Weighted clusters for the spin-1/2 Heisenberg model on a modulated body-centred cubic lattice, J = (1, 0.8, 0.6)

Spins 1/2 sit on an infinite body-centred cubic lattice with a periodic pattern of couplings. Its 3D cell has two sites (A1, A2), and A2(0,0,1) is A2 shifted by (0,0,1) cells. Each cell's eight bonds form three symmetry classes:
class 1, J₁ = 1: A1–A2, A1–A2(0,0,1) (making chains)
class 2, J₂ = 0.8: A1–A2(1,1,0), A1–A2(1,1,1) (making chains)
class 3, J₃ = 0.6: A1–A1(1,0,0), A1–A1(0,1,0), A2–A2(1,0,0), A2–A2(0,1,0) (making sheets)
H = Σ J Sᵢ·Sⱼ counts each bond once, with ħ = 1. Bound the ground-state energy per site, e.

Bounds are rounded outwards (lower ones down, upper ones up). Unless stated otherwise, gaps and percentages come from the printed numbers.

Let c₁, c₂, c₃ be the means of ⟨S·S⟩ over each class. Then e = c₁ + 0.8 c₂ + 1.2 c₃. Adding angular momenta shows 2c₁ + 2c₂ ≥ −3/2 on a four-arm star (A1, A2, A2(0,0,1), A2(1,1,0), A2(1,1,1)), 2c₁ + 4c₃ ≥ −2 on a six-arm star (A1, A2, A1(1,0,0), A1(−1,0,0), A1(0,1,0), A1(0,−1,0), A2(0,0,1)) and 2c₁ + 2c₂ + 4c₃ ≥ −5/2 on an eight-arm star. Multiplying by 0.2, 0.1 and 0.2 and summing gives e ≥ −1.0000.

Any state bounds e from above. These repeat a unit along the given cell vectors, perhaps with commuting or disjoint gates on top, so that interval arithmetic can evaluate them on the infinite lattice.
optimized unit | repeated by | e ≤
four unentangled spins | (1,1,0) (1,−1,0) (0,0,1) | −0.75 + 10⁻⁶
four spins with 16 commuting gates exp(−iθSᶻSᶻ), one a bond, in local axes | (1,1,0) (1,−1,0) (0,0,1) | −0.8553
one 16-site cluster | (2,2,0) (1,−1,1) (1,−1,−1) | −0.8116
one 16-site cluster joined by four 4-site gates | (2,2,0) (1,−1,1) (1,−1,−1) | −0.8387

For Anderson's cluster bound, spread one cell's total couplings, 2 for c₁, 1.6 for c₂ and 2.4 for c₃, over the matching terms in a cluster, to make an operator W. Averaged over its symmetry copies, ⟨W⟩ = 2e in the ground state, so e ≥ λ/2 for its lowest eigenvalue λ. The weights can be tuned, and other terms added with weights that cancel over equivalent places, since neither changes that average. These are six of 50 clusters tried with tuned weights, each the best trade-off of bound and simplicity in its size range, except V, picked as a weaker contrast:
I, A1 with four of its eight neighbours and one further site: A1, A1(−1,0,0), A1(0,−1,0), A1(−1,−1,0), A2, A2(0,0,1)
II, A1 with six of its eight neighbours and one further site: A1, A1(−1,0,0), A1(0,−1,0), A1(−1,−1,0), A2, A2(0,0,1), A2(1,1,0), A2(1,1,1)
III, A1 with its eight neighbours and two further sites: A1, A1(−1,0,0), A1(0,−1,0), A1(−1,−1,0), A1(1,0,0), A1(0,1,0), A1(1,1,0), A2, A2(0,0,1), A2(1,1,0), A2(1,1,1)
IV, A1 with its eight neighbours and three further sites: A1, A1(−1,0,0), A1(0,−1,0), A1(−1,−1,0), A2, A2(0,0,1), A1(1,0,0), A1(0,1,0), A2(1,1,0), A2(1,1,1), A1(0,0,1), A1(0,0,−1)
V, a square with eight of its 22 neighbours and one further site: A1, A2, A1(0,0,−1), A2(1,1,0), A1(−1,−1,0), A1(−1,−1,−1), A2(−1,−1,0), A2(1,0,0), A2(0,1,0), A1(1,0,0), A1(0,1,0), A1(1,0,−1), A1(0,1,−1)
VI, A1 with its eight neighbours and seven further sites: A1, A1(−1,0,0), A1(0,−1,0), A1(−1,−1,0), A2, A2(0,0,1), A1(1,0,0), A1(0,1,0), A2(1,1,0), A2(1,1,1), A1(0,0,1), A1(0,0,−1), A2(1,0,0), A2(0,1,0), A2(1,0,1), A2(0,1,1)

The table has certified lower bounds on e, with the number of free weights in brackets. The gap is from a row's best bound to the best trial state's energy, relative to that energy's magnitude, 0.8553.
cluster | sites | bonds by class | equal weights | tuned weights | added pair terms | added four-site terms | gap | seconds
I | 6 | 2+2+4 | −1.1392 | −1.1378 (1) | none free | none free | 33% | <0.1
II | 8 | 2+4+4 | −1.0667 | −1.0063 (2) | −1.0060 (4) | none free | 18% | 0.3
III | 11 | 4+4+8 | −1.0271 | −0.9466 (5) | −0.9452 (12) | −0.9452 (32) | 11% | 0.8
IV | 12 | 4+6+6 | −1.0753 | −0.9461 (5) | −0.9449 (13) | −0.9449 (37) | 10% | 1
V | 13 | 8+4+8 | −1.1027 | −1.0028 (5) | −0.9983 (12) | not run | 17% | 1
VI | 16 | 8+10+14 | −1.0540 | −0.9451 (9) | −0.9436 (24) | not run | 10% | 42
On VI, tuned weights close 55% of the gap from −1.0540 and added pair terms 0.75%. The 12 sites of IV beat the 13 of V by 0.0534.

Number the sites of III from 1 to 11. Each row's terms share its weight evenly.
for | terms | equal weight | mean in a ground state of that W | tuned weight
c₁ | 1–8, 1–9 | 1 | −0.343 | 1.9
c₁ | 7–10, 7–11 | 1 | −0.427 | 0.1
c₂ | 1–10, 1–11 | 0.8 | −0.296 | 1.6
c₂ | 4–8, 4–9 | 0.8 | −0.397 | 0
c₃ | 1–2, 1–3 | 0.6 | −0.282 | 1.2
c₃ | 1–5, 1–6 | 0.6 | −0.280 | 1.2
c₃ | 2–4, 3–4 | 0.6 | −0.346 | 0
c₃ | 5–7, 6–7 | 0.6 | −0.308 | 0
Equal weights let c₁ be −0.427 on 7–10 but −0.343 on the equivalent 1–8. Tuning gives these two terms the weights 0.050 and 0.95, and both means become −0.352 in a mixture of the tuned W's lowest states. For total Sᶻ = 3/2, 5/2, 7/2, 9/2, 11/2, W's lowest levels are −1.8939, −1.8939, −1.8939, −1.8362, 1.5000, and no other sector goes below the least of them. With these rounded weights, interval Cholesky factorization proves W ≥ −1.8940, so e ≥ −0.9470. The table's −0.9466 comes from a separate certificate, with the weights tuned to seven decimals.

That optimum still tells apart operators that the lattice makes equivalent. Added terms equalize the sets (a) and (b) in turn, each the best of up to four tried, using four of the seven further free weights.
set | added terms | mean just before its turn | weight
(a) | S·S on 1–4 | 0.242 | −0.124
(a) | S·S on 1–7 | 0.246 | −1.35
(a) | S·S on 2–6, 3–5 | 0.249 | 0.535
(a) | S·S on 8–10, 9–11 | 0.248 | 0.939
(b) | S·S on 2–7, 3–7 | −0.298 | 0.047
(b) | S·S on 4–5, 4–6 | −0.321 | −0.047
The eight earlier weights are now 1.885, 0.115, 1.6, 0, 1.205, 1.237, −0.049, 0.007. With this rounding, W ≥ −1.8904, so e ≥ −0.9452, a gain of 0.0018. With unrounded weights, the two steps bring 68% and 32% of the gain.

The best lower bound is the table's entry for VI with added pair terms, whose certificate isn't printed. So −0.9436 ≤ e ≤ −0.8553, which is 0.1053 to 0.1936 below the unentangled state's −0.75. Quantum Monte Carlo on 1200 sites at temperature 1/40 gives an uncertified −0.8701 ± 0.0002, 83% of the way from the lower bound to the upper.
uncertified mean | optimum of cluster VI | best trial state | difference × coefficient in e
c₁ | −0.3381 | −0.3092 | 0.0289
c₂ | −0.3167 | −0.2854 | 0.0250
c₃ | −0.2934 | −0.2649 | 0.0342
The last column adds up to 0.0881, which differs from cluster VI's gap of 0.0883 owing to rounding.

Retuning cluster IV, without added terms, at other values of J₃ gives these bounds, beside its uncertified means:
J₃ | e ≥ | c₁ | c₂ | c₃
0 | −0.6774 | −0.40 | −0.35 | 0.00
0.2 | −0.7415 | −0.38 | −0.34 | −0.21
0.4 | −0.8366 | −0.37 | −0.33 | −0.26
0.8 | −1.0647 | −0.33 | −0.30 | −0.30
1 | −1.1894 | −0.32 | −0.29 | −0.32
1.4 | −1.4523 | −0.29 | −0.27 | −0.34
Used as a trial state at another J₃, the original ground state has energy e + (2c₃)(J₃ − 0.6), which can't be below that row's bound. Since e ≤ −0.8553, J₃ = 1.4 gives c₃ ≥ (−1.4523 + 0.8553)/1.6 ≥ −0.374 and J₃ = 0 gives c₃ ≤ (−0.6774 + 0.8553)/(−1.2) ≤ −0.148.